# Selected configuration interaction with a rigorous bound on everything left out: 5 electrons in 4 orbitals of Cr(NH₃)(SH)₂⁺ with its N–H5 bond stretched to 1.75 Å

Cr(NH₃)(SH)₂⁺, trigonal planar at the metal, with its N–H5 bond stretched from 1.02 to 1.75 Å. We keep 5 electrons in 4 localized ROHF/def2-SVP orbitals of the doublet, and freeze the other 62. Filled in the mean field: 1 = σ(N–H5), 2 = p(S8). Half filled: 3 = d(Cr). Empty: 4 = σ*(N–H5). The exchange integrals (pq|pq) listed below are rounded up, to keep the repulsion positive.

H = Σ h_pq E_pq + ½ Σ (pq|rs) (E_pq E_rs − δ_qr E_ps), where E_pq = a†_p↑ a_q↑ + a†_p↓ a_q↓. It is defined by these rounded integrals, in units of 10 millihartree, with h_pq = h_qp and (pq|rs) = (qp|rs) = (rs|pq). Any others are zero.
h11 = −176, h22 = −150, h33 = −178, h44 = −139, h12 = 1, h13 = −1, h14 = −13
(11|11) = 54, (11|22) = 13, (11|33) = 21, (11|44) = 50, (22|22) = 43, (22|33) = 26, (22|44) = 12, (33|33) = 82, (33|44) = 19, (44|44) = 56
(13|13) = 1, (14|14) = 17, (24|24) = 1
(11|13) = −1, (11|14) = 6, (11|24) = −1, (22|14) = 2, (22|24) = 1, (33|13) = 1, (33|14) = 3, (44|13) = −1, (44|14) = −3, (44|24) = −1

Proved bounds are rounded outwards, and the gaps between them come from the printed numbers. Means, estimates and other approximate numbers below are rounded one at a time, so a list of them can miss its exact total in the last digit, and one that shows as zero may just be small.

Let E be the lowest energy of 5 electrons with total spin 1/2. Diagonalizing H among a few configurations gives an upper bound, and second-order perturbation theory estimates what the others add. The aim is to turn that estimate into a lower bound, without using any matrix element between two of the others. Write n1 = E_11, T12 = E_12 + E_21 and so on.

## A cheap bound that depends only on the occupations

Let δn = n − (2, 2, 1, 0), and let X_pq be δn_p for p = q and T_pq for p < q. Let W = ½ Σ (pq|rs) X_pq X_rs, summed over p ≤ q and r ≤ s. Then H − W is a one-electron operator, which is h plus the mean field's Hartree potential, less its Hartree energy and the self-interaction ½ Σ (pr|rq) E_pq:
H − W = −606.5 − 57 δn1 − 34 δn2 − 43.5 δn3 − 33 δn4 + T12 − 2 T13 + 4.5 T14
Completing the square on each T in W leaves a screened repulsion between the δn alone. Rounded, with its diagonal lowered until an exact Cholesky factorization shows that W − W′ is a sum of squares, it is
W′ = 24.5 δn1² + 20.5 δn2² + 39.5 δn3² + 26 δn4² + 13 δn1 δn2 + 21 δn1 δn3 + 49 δn1 δn4 + 26 δn2 δn3 + 13 δn2 δn4 + 21 δn3 δn4
Squaring a_p ± a_q and its adjoint shows that ±T_pq is at most n_p + n_q, at most 4 − n_p − n_q, and so at most 2. Bound each T in H − W by the first of these if the mean field puts fewer than two electrons in p and q, by the second if it puts more, and otherwise by 2. Then H ≥ M, where
M = −617.5 − 54 δn1 − 33 δn2 − 41.5 δn3 − 33 δn4 + W′

From here on, write the occupations in a row, and measure energies from that of the mean-field determinant 2210, which is −588. M is −29.5 there, so it is a poor bound by itself. But it is positive for most occupations, and only three of the 16 ways to occupy the orbitals with this spin have M ≤ 0:
2210: −29.5, 2120: −4, 1211: −7

## Completing the square on the coupling

Let P project on some chosen occupations, with all their spin couplings, and Q on the rest. Take an energy L below the M of all the rest, and let D = Q (M − L) Q and C = Q H P. Then
H − L = (D + C)† D⁻¹ (D + C) + Q (H − M) Q + [P (H − L) P − C† D⁻¹ C].
The first two terms are nonnegative, so E ≥ L whenever the small matrix in brackets is. That matrix is second-order perturbation theory, with M in its denominators in place of the true energies. In each round below, the matrix in brackets was checked to be positive in exact arithmetic, and the upper bound, which is the lowest eigenvalue of PHP rounded up, was checked too. We stop if the two bounds differ by less than 1 millihartree plus 12% of the upper bound's size. Start with P as the occupations just listed.

## Round 1

P has four states. The upper bound is 0.00, and the highest L that works is −11.00. The lowest eigenvector x of the matrix in brackets has its main weights of about 0.98 on 2210 and 0.02 on 1211.
For the main occupations outside P, the table shows the length v of the part of Hx that has them, the mean energy H̄ of that part, and how much it lowers the energy of x in perturbation theory and in the bound. The table has up to ten of them, those for which its last column is largest.

| occupations | v | H̄ | M | v²/(H̄ − L) | v²/(M − L) |
| --- | --- | --- | --- | --- | --- |
| 2201 | 0.29 | 52.0 | 23.5 | 0.00 | 0.00 |
| 2111 | 1.26 | 31.0 | 4 | 0.04 | 0.11 |
| 2021 | 0.00 | 80.0 | 52.5 | 0.00 | 0.00 |
| 2012 | 0.99 | 135.0 | 104.5 | 0.01 | 0.01 |
| 1220 | 0.99 | 52.0 | 26 | 0.02 | 0.03 |
| 1121 | 0.00 | 71.5 | 18.5 | 0.00 | 0.00 |
| 1112 | 0.14 | 65.5 | 29.5 | 0.00 | 0.00 |
| 0221 | 0.10 | 83.0 | 48.5 | 0.00 | 0.00 |
| 0212 | 18.63 | 67.0 | 18.5 | 4.45 | 11.77 |
| 0122 | 0.01 | 93.0 | 44 | 0.00 | 0.00 |

Summed over everything outside P, with unrounded values, the energy of x is lowered by about 4.51 in perturbation theory and by 11.91 in the bound.
In the table, the difference is largest for 0212, so move that into P.

## Round 2

P has five states. The upper bound is −4.25, and the highest L that works is −4.51. The lowest eigenvector x of the matrix in brackets has its main weights of about 0.94 on 2210 and 0.06 on 0212.

Summed over everything outside P, with unrounded values, the energy of x is lowered by about 0.08 in perturbation theory and by 0.26 in the bound.
The two bounds are now close, so stop here.

## Result

So −592.51 ≤ E ≤ −592.25 is proved for this Hamiltonian. The window is 0.26 wide (about 2.6 millihartree), against the 4.25 by which the upper bound lies below the mean-field determinant. Diagonalizing in floating point gives E ≈ −592.33, which isn't part of the proof.

# The same method for 6 electrons in 5 orbitals of H₂ beside the allyl anion, 3.15 Å apart

H₂ beside the allyl anion, stacked in parallel 3.15 Å apart (atoms 1 to 2 are the first one's). Bond lengths in Å: H1–H2 0.78; C3–C4, C4–C5 1.37. We keep 6 electrons in 5 localized RHF/cc-pVDZ orbitals, and freeze the other 20. Filled in the mean field: 1 = σ(H1–H2), 2 = π(C3–C4), 3 = π(C4–C5). Empty: 4 = π*(C3–C4–C5), 5 = σ*(H1–H2). The exchange integrals (pq|pq) listed below are rounded up, to keep the repulsion positive.

H = Σ h_pq E_pq + ½ Σ (pq|rs) (E_pq E_rs − δ_qr E_ps), where E_pq = a†_p↑ a_q↑ + a†_p↓ a_q↓. It is defined by these rounded integrals, in millihartree, with h_pq = h_qp and (pq|rs) = (qp|rs) = (rs|pq). Any others are zero.
h11 = −1717, h22 = −1362, h33 = −1362, h44 = −1114, h55 = −1039, h12 = −7, h13 = −7, h14 = 1, h23 = −117, h24 = 58, h25 = −3, h34 = 58, h35 = 3
(11|11) = 646, (11|22) = 165, (11|33) = 165, (11|44) = 162, (11|55) = 612, (22|22) = 451, (22|33) = 252, (22|44) = 379, (22|55) = 165, (33|33) = 451, (33|44) = 379, (33|55) = 165, (44|44) = 468, (44|55) = 163, (55|55) = 625
(12|12) = 1, (13|13) = 1, (14|14) = 1, (15|15) = 158, (23|23) = 15, (24|24) = 86, (25|25) = 3, (34|34) = 86, (35|35) = 3, (45|45) = 2
(11|12) = −5, (11|13) = −5, (11|23) = 2, (11|24) = −4, (11|25) = 20, (11|34) = −4, (11|35) = −20, (22|12) = 1, (22|15) = 8, (22|23) = 10, (22|24) = 53, (22|25) = −19, (22|34) = −64, (22|35) = 6, (22|45) = −10, (33|13) = 1, (33|15) = −8, (33|23) = 10, (33|24) = −64, (33|25) = −6, (33|34) = 53, (33|35) = 19, (33|45) = 10, (44|23) = 32, (44|24) = −48, (44|25) = −13, (44|34) = −48, (44|35) = 13, (55|12) = −4, (55|13) = −4, (55|23) = 2, (55|24) = −3, (55|25) = 20, (55|34) = −3, (55|35) = −20
(12|15) = 7, (13|15) = −7, (14|24) = −1, (14|34) = −1, (15|24) = 4, (15|25) = −2, (15|34) = −4, (15|35) = −2, (23|24) = −25, (23|25) = 1, (23|34) = −25, (23|35) = −1, (24|25) = −6, (24|34) = 7, (24|35) = −2, (24|45) = −6, (25|34) = 2, (25|35) = −1, (25|45) = 1, (34|35) = 6, (34|45) = 6, (35|45) = 1

Let E be the lowest energy of 6 electrons with total spin 0.

## A cheap bound that depends only on the occupations

Let δn = n − (2, 2, 2, 0, 0), and let X_pq be δn_p for p = q and T_pq for p < q. Let W = ½ Σ (pq|rs) X_pq X_rs, summed over p ≤ q and r ≤ s. Then H − W is a one-electron operator, which is h plus the mean field's Hartree potential, less its Hartree energy and the self-interaction ½ Σ (pr|rq) E_pq:
H − W = −5377 − 168.5 δn1 + 96 δn2 + 96 δn3 + 404.5 δn4 + 449.5 δn5 − 11.5 T12 − 11.5 T13 + T14 − 86 T23 + 37.5 T24 − 13.5 T25 + 37.5 T34 + 13.5 T35
Completing the square on each T in W leaves a screened repulsion between the δn alone. Rounded, with its diagonal lowered until an exact Cholesky factorization shows that W − W′ is a sum of squares, it is
W′ = 194.5 δn1² + 121.5 δn2² + 121.5 δn3² + 139 δn4² + 192 δn5² + 297 δn1 δn2 + 297 δn1 δn3 + 311 δn1 δn4 + 365 δn1 δn5 + 223 δn2 δn3 + 248 δn2 δn4 + 294 δn2 δn5 + 248 δn3 δn4 + 294 δn3 δn5 + 312 δn4 δn5
Squaring a_p ± a_q and its adjoint shows that ±T_pq is at most n_p + n_q, at most 4 − n_p − n_q, and so at most 2. Bound each T in H − W by the first of these if the mean field puts fewer than two electrons in p and q, by the second if it puts more, and otherwise by 2. Then H ≥ M, where
M = −5583 − 145.5 δn1 + 193.5 δn2 + 193.5 δn3 + 404.5 δn4 + 449.5 δn5 + W′

From here on, write the occupations in a row, and measure energies from that of the mean-field determinant 22200, which is −5040. M is −543 there, so it is a poor bound by itself. But it is positive for most occupations, and only eleven of the 45 ways to occupy the orbitals with this spin have M ≤ 0:
22200: −543, 22110: −319.5, 22101: −267.5, 22020: −71, 22011: −31, 21210: −319.5, 21201: −267.5, 21120: −91, 21111: −51, 20220: −71, 20211: −31

## Completing the square on the coupling

In each round below, the matrix in brackets was checked to be positive in exact arithmetic, and the upper bound, which is the lowest eigenvalue of PHP rounded up, was checked too. Start with P as the occupations just listed.

## Round 1

P has twelve states. The upper bound is −17.1, and the highest L that works is −49.6. The lowest eigenvector x of the matrix in brackets has its main weights of about 0.98 on 22200.

| occupations | v | H̄ | M | v²/(H̄ − L) | v²/(M − L) |
| --- | --- | --- | --- | --- | --- |
| 22002 | 3.2 | 1970 | 47 | 0.0 | 0.1 |
| 21102 | 1.8 | 1786 | 27 | 0.0 | 0.0 |
| 21021 | 3.0 | 1296 | 190.5 | 0.0 | 0.0 |
| 20202 | 3.2 | 1970 | 47 | 0.0 | 0.1 |
| 20121 | 3.0 | 1296 | 190.5 | 0.0 | 0.0 |
| 12111 | 7.5 | 1238 | 301 | 0.0 | 0.2 |
| 11211 | 7.5 | 1238 | 301 | 0.0 | 0.2 |
| 02202 | 156.4 | 1327 | 733 | 17.8 | 31.3 |
| 02022 | 15.2 | 2200 | 1221 | 0.1 | 0.2 |
| 00222 | 15.2 | 2200 | 1221 | 0.1 | 0.2 |

Summed over everything outside P, with unrounded values, the energy of x is lowered by about 18.1 in perturbation theory and by 32.4 in the bound.
In the table, the difference is largest for 02202, so move that into P.

## Round 2

P has 13 states. The upper bound is −35.1, and the highest L that works is −37.0. The lowest eigenvector x of the matrix in brackets has its main weights of about 0.97 on 22200.

Summed over everything outside P, with unrounded values, the energy of x is lowered by about 0.8 in perturbation theory and by 1.9 in the bound.
The two bounds are now close, so stop here.

## Result

So −5077.0 ≤ E ≤ −5075.1 is proved for this Hamiltonian. The window is 1.9 millihartree wide, against the 35.1 by which the upper bound lies below the mean-field determinant. Diagonalizing in floating point gives E ≈ −5075.8, which isn't part of the proof.

# The same method for 6 electrons in 5 orbitals of H₂ beside the allyl anion, 1.65 Å apart

H₂ beside the allyl anion, stacked in parallel 1.65 Å apart (atoms 1 to 2 are the first one's). Bond lengths in Å: H1–H2 0.78; C3–C4, C4–C5 1.37. We keep 6 electrons in 5 localized RHF/cc-pVDZ orbitals, and freeze the other 20. Filled in the mean field: 1 = σ(H1–H2), 2 = π(C3–C4), 3 = π(C4–C5). Empty: 4 = π*(C3–C4–C5), 5 = σ*(H1–H2). The exchange integrals (pq|pq) listed below are rounded up, to keep the repulsion positive.

H = Σ h_pq E_pq + ½ Σ (pq|rs) (E_pq E_rs − δ_qr E_ps), where E_pq = a†_p↑ a_q↑ + a†_p↓ a_q↓. It is defined by these rounded integrals, in millihartree, with h_pq = h_qp and (pq|rs) = (qp|rs) = (rs|pq). Any others are zero.
h11 = −2038, h22 = −1573, h33 = −1573, h44 = −1354, h55 = −1286, h12 = −113, h13 = −113, h14 = 16, h23 = −97, h24 = 81, h25 = −62, h34 = 81, h35 = 62
(11|11) = 651, (11|22) = 269, (11|33) = 269, (11|44) = 276, (11|55) = 598, (22|22) = 451, (22|33) = 253, (22|44) = 379, (22|55) = 285, (33|33) = 451, (33|44) = 379, (33|55) = 285, (44|44) = 474, (44|55) = 288, (55|55) = 596
(12|12) = 9, (13|13) = 9, (14|14) = 4, (15|15) = 149, (23|23) = 15, (24|24) = 84, (25|25) = 25, (34|34) = 84, (35|35) = 25, (45|45) = 13
(11|12) = 5, (11|13) = 5, (11|14) = 14, (11|23) = −1, (11|24) = −18, (11|25) = 61, (11|34) = −18, (11|35) = −61, (22|12) = 12, (22|13) = 2, (22|14) = −8, (22|15) = 29, (22|23) = 11, (22|24) = 50, (22|25) = −39, (22|34) = −61, (22|35) = −3, (22|45) = −30, (33|12) = 2, (33|13) = 12, (33|14) = −8, (33|15) = −29, (33|23) = 11, (33|24) = −61, (33|25) = 3, (33|34) = 50, (33|35) = 39, (33|45) = 30, (44|12) = 10, (44|13) = 10, (44|14) = −15, (44|23) = 35, (44|24) = −52, (44|25) = −19, (44|34) = −52, (44|35) = 19, (55|12) = 5, (55|13) = 5, (55|14) = 14, (55|23) = −5, (55|24) = −8, (55|25) = 55, (55|34) = −8, (55|35) = −55
(12|13) = −3, (12|14) = −2, (12|15) = 26, (12|23) = 1, (12|24) = −1, (12|25) = 1, (12|34) = −6, (12|35) = −1, (12|45) = 2, (13|14) = −2, (13|15) = −26, (13|23) = 1, (13|24) = −6, (13|25) = 1, (13|34) = −1, (13|35) = −1, (13|45) = −2, (14|23) = −3, (14|24) = 3, (14|25) = 4, (14|34) = 3, (14|35) = −4, (15|24) = 16, (15|25) = −4, (15|34) = −16, (15|35) = −4, (15|45) = 6, (23|24) = −24, (23|34) = −24, (24|25) = −22, (24|34) = 11, (24|35) = −5, (24|45) = −19, (25|34) = 5, (25|35) = −12, (25|45) = 8, (34|35) = 22, (34|45) = 19, (35|45) = 8

Let E be the lowest energy of 6 electrons with total spin 0.

## A cheap bound that depends only on the occupations

Let δn = n − (2, 2, 2, 0, 0), and let X_pq be δn_p for p = q and T_pq for p < q. Let W = ½ Σ (pq|rs) X_pq X_rs, summed over p ≤ q and r ≤ s. Then H − W is a one-electron operator, which is h plus the mean field's Hartree potential, less its Hartree energy and the self-interaction ½ Σ (pr|rq) E_pq:
H − W = −6088 − 71 δn1 + 81 δn2 + 81 δn3 + 384.5 δn4 + 646 δn5 − 83.5 T12 − 83.5 T13 + 10.5 T14 − 64 T23 + 33 T24 − 23.5 T25 + 33 T34 + 23.5 T35
Completing the square on each T in W leaves a screened repulsion between the δn alone. Rounded, with its diagonal lowered until an exact Cholesky factorization shows that W − W′ is a sum of squares, it is
W′ = 205.5 δn1² + 140.5 δn2² + 140.5 δn3² + 170 δn4² + 187.5 δn5² + 289 δn1 δn2 + 289 δn1 δn3 + 327 δn1 δn4 + 372 δn1 δn5 + 259 δn2 δn3 + 303 δn2 δn4 + 293 δn2 δn5 + 303 δn3 δn4 + 293 δn3 δn5 + 338 δn4 δn5
Squaring a_p ± a_q and its adjoint shows that ±T_pq is at most n_p + n_q, at most 4 − n_p − n_q, and so at most 2. Bound each T in H − W by the first of these if the mean field puts fewer than two electrons in p and q, by the second if it puts more, and otherwise by 2. Then H ≥ M, where
M = −6335 + 96 δn1 + 228.5 δn2 + 228.5 δn3 + 384.5 δn4 + 646 δn5 + W′

From here on, write the occupations in a row, and measure energies from that of the mean-field determinant 22200, which is −5717. M is −618 there, so it is a poor bound by itself. But it is positive for most occupations, and only 13 of the 45 ways to occupy the orbitals with this spin have M ≤ 0:
22200: −618, 22110: −454.5, 22101: −165.5, 22020: −276, 21210: −454.5, 21201: −165.5, 21120: −298, 21111: −1, 20220: −276, 12210: −281, 12201: −47, 12120: −118.5, 11220: −118.5

## Completing the square on the coupling

In each round below, the matrix in brackets was checked to be positive in exact arithmetic, and the upper bound, which is the lowest eigenvalue of PHP rounded up, was checked too. Start with P as the occupations just listed.

## Round 1

P has 14 states. The upper bound is −16.5, and the highest L that works is −89.4. The lowest eigenvector x of the matrix in brackets has its main weights of about 0.97 on 22200.

| occupations | v | H̄ | M | v²/(H̄ − L) | v²/(M − L) |
| --- | --- | --- | --- | --- | --- |
| 22011 | 41.4 | 1130 | 21 | 1.4 | 15.5 |
| 22002 | 28.1 | 1863 | 357 | 0.4 | 1.8 |
| 21102 | 24.9 | 1680 | 335 | 0.4 | 1.5 |
| 21021 | 10.6 | 1418 | 178.5 | 0.1 | 0.4 |
| 20211 | 41.4 | 1130 | 21 | 1.4 | 15.5 |
| 20202 | 28.1 | 1863 | 357 | 0.4 | 1.8 |
| 20121 | 10.6 | 1418 | 178.5 | 0.1 | 0.4 |
| 12111 | 30.1 | 1294 | 123.5 | 0.7 | 4.3 |
| 11211 | 30.1 | 1294 | 123.5 | 0.7 | 4.3 |
| 02202 | 143.4 | 1513 | 566 | 12.8 | 31.4 |

Summed over everything outside P, with unrounded values, the energy of x is lowered by about 18.7 in perturbation theory and by 78.1 in the bound.
In the table, the difference is largest for 22011, 20211 and 02202, so move those into P.

## Round 2

P has 17 states. The upper bound is −33.0, and the highest L that works is −50.6. The lowest eigenvector x of the matrix in brackets has its main weights of about 0.96 on 22200.

| occupations | v | H̄ | M | v²/(H̄ − L) | v²/(M − L) |
| --- | --- | --- | --- | --- | --- |
| 22002 | 27.5 | 1863 | 357 | 0.4 | 1.9 |
| 21102 | 21.7 | 1680 | 335 | 0.3 | 1.2 |
| 21021 | 9.5 | 1418 | 178.5 | 0.1 | 0.4 |
| 20202 | 27.5 | 1863 | 357 | 0.4 | 1.9 |
| 12111 | 32.6 | 1224 | 123.5 | 0.8 | 6.1 |
| 12102 | 16.0 | 1415 | 404.5 | 0.2 | 0.6 |
| 11211 | 32.6 | 1224 | 123.5 | 0.8 | 6.1 |
| 11202 | 16.0 | 1415 | 404.5 | 0.2 | 0.6 |
| 02022 | 22.1 | 2376 | 936 | 0.2 | 0.5 |
| 00222 | 22.1 | 2376 | 936 | 0.2 | 0.5 |

Summed over everything outside P, with unrounded values, the energy of x is lowered by about 3.8 in perturbation theory and by 20.8 in the bound.
In the table, the difference is largest for 22002, 20202, 12111 and 11211, so move those into P.

## Round 3

P has 23 states. The upper bound is −34.8, and the highest L that works is −40.4. The lowest eigenvector x of the matrix in brackets has its main weights of about 0.96 on 22200.

| occupations | v | H̄ | M | v²/(H̄ − L) | v²/(M − L) |
| --- | --- | --- | --- | --- | --- |
| 21102 | 24.2 | 1680 | 335 | 0.3 | 1.6 |
| 21021 | 6.7 | 1418 | 178.5 | 0.0 | 0.2 |
| 20121 | 6.7 | 1418 | 178.5 | 0.0 | 0.2 |
| 20022 | 11.5 | 2398 | 703 | 0.1 | 0.2 |
| 12102 | 19.7 | 1415 | 404.5 | 0.3 | 0.9 |
| 12021 | 12.3 | 1744 | 309 | 0.1 | 0.4 |
| 11202 | 19.7 | 1415 | 404.5 | 0.3 | 0.9 |
| 10221 | 12.3 | 1744 | 309 | 0.1 | 0.4 |
| 02022 | 24.7 | 2376 | 936 | 0.3 | 0.6 |
| 00222 | 24.7 | 2376 | 936 | 0.3 | 0.6 |

Summed over everything outside P, with unrounded values, the energy of x is lowered by about 1.7 in perturbation theory and by 6.3 in the bound.
In the table, the difference is largest for 21102, 12102, 12021, 11202, 10221, 02022 and 00222, so move those into P.

## Round 4

P has 30 states. The upper bound is −36.0, and the highest L that works is −36.9. The lowest eigenvector x of the matrix in brackets has its main weights of about 0.96 on 22200.

Summed over everything outside P, with unrounded values, the energy of x is lowered by about 0.2 in perturbation theory and by 0.8 in the bound.
The two bounds are now close, so stop here.

## Result

So −5753.9 ≤ E ≤ −5753.0 is proved for this Hamiltonian. The window is 0.9 millihartree wide, against the 36 by which the upper bound lies below the mean-field determinant. Diagonalizing in floating point gives E ≈ −5753.2, which isn't part of the proof.